Counting the bound states of a Hulthén potential with exponential terms

A particle in three dimensions has H = −∇² + V with V = −2/(e^r − 1) − e^(−2r) (ħ²/2m = 1). How many levels E₀ < E₁ < … lie below the continuum among s states? Also enclose the highest of them.

Bounds are rounded outwards (lower ones down, upper ones up). Gaps and percentages come from the rounded numbers as printed.

All levels below are those among s states. On u = rψ, with u(0) = 0, H acts as −u″ + Vu. Put z = 1 − e^(−r) ∈ (0, 1), so that z′ = 1 − z and V = −2/z + 1 + 2z − z². The continuum starts at 0, which is also the min–max value of any level that doesn't exist.

The Hulthén potential V₀ = −3/z has levels eₙ = −(3 + (n + 1)²)²/(2n + 2)² while (n + 1)² < 3, and a continuum from −3. Since
  z(V − V₀ − 3) = 1 − 2z + 2z² − z³ = (1 − z)[(z − 1/2)² + 3/4] ≥ 0
min–max gives E₁ ≥ −3 + 3 = 0. So there is at most one level among s states.

The state u = z e^(−ar) has ⟨zⁿ⁺¹⟩/⟨zⁿ⟩ = (n + 3)/(2a + n + 3), and kinetic energy a(a + 1). So ⟨H⟩ = a(a + 1) − 2(a + 1) + 1 + 6/(2a + 3) − 6/((a + 2)(2a + 3)), which has a minimum near a = 0.604, and a = 3/5 gives E₀ ≤ 24/25 − 16/5 + 1 + 10/7 − 50/91 = −821/2275 < −0.36087. That is below 0, so the count among s states is exactly one.

For real W(r), integrating ‖u′ + Wu‖² by parts gives H = A†A + U, with A = d/dr + W and U = V + W′ − W² (it is enough to treat u that vanish near r = 0). As A†A ≥ 0, E₀ ≥ inf U, and a number lies under U if the difference can be written with no negative term. With W = a/z + b, U = −(a² + a)/z² + (−2ab + a − 2)/z + 1 − b² + 2z − z², and inf U is largest near a = −1.00 and b = 1.63. For W = 13/8 − 1/z,
  W′ = 1/z² − 1/z and W² = 1/z² − 13/(4z) + 169/64
  U = 1/(4z) − 105/64 + 2z − z²
  z(U + 25/64) = 1/4 − 5z/4 + 2z² − z³ = (1 − z)(z − 1/2)² ≥ 0
so E₀ ≥ −25/64 > −0.39063.

So −0.39063 ≤ E₀ ≤ −0.36087, a gap of 8.2% of its binding energy. Numerically (uncertified) E₀ ≈ −0.361046. On the same scale the lower bound misses it by 8.2%, and the upper by 0.049%.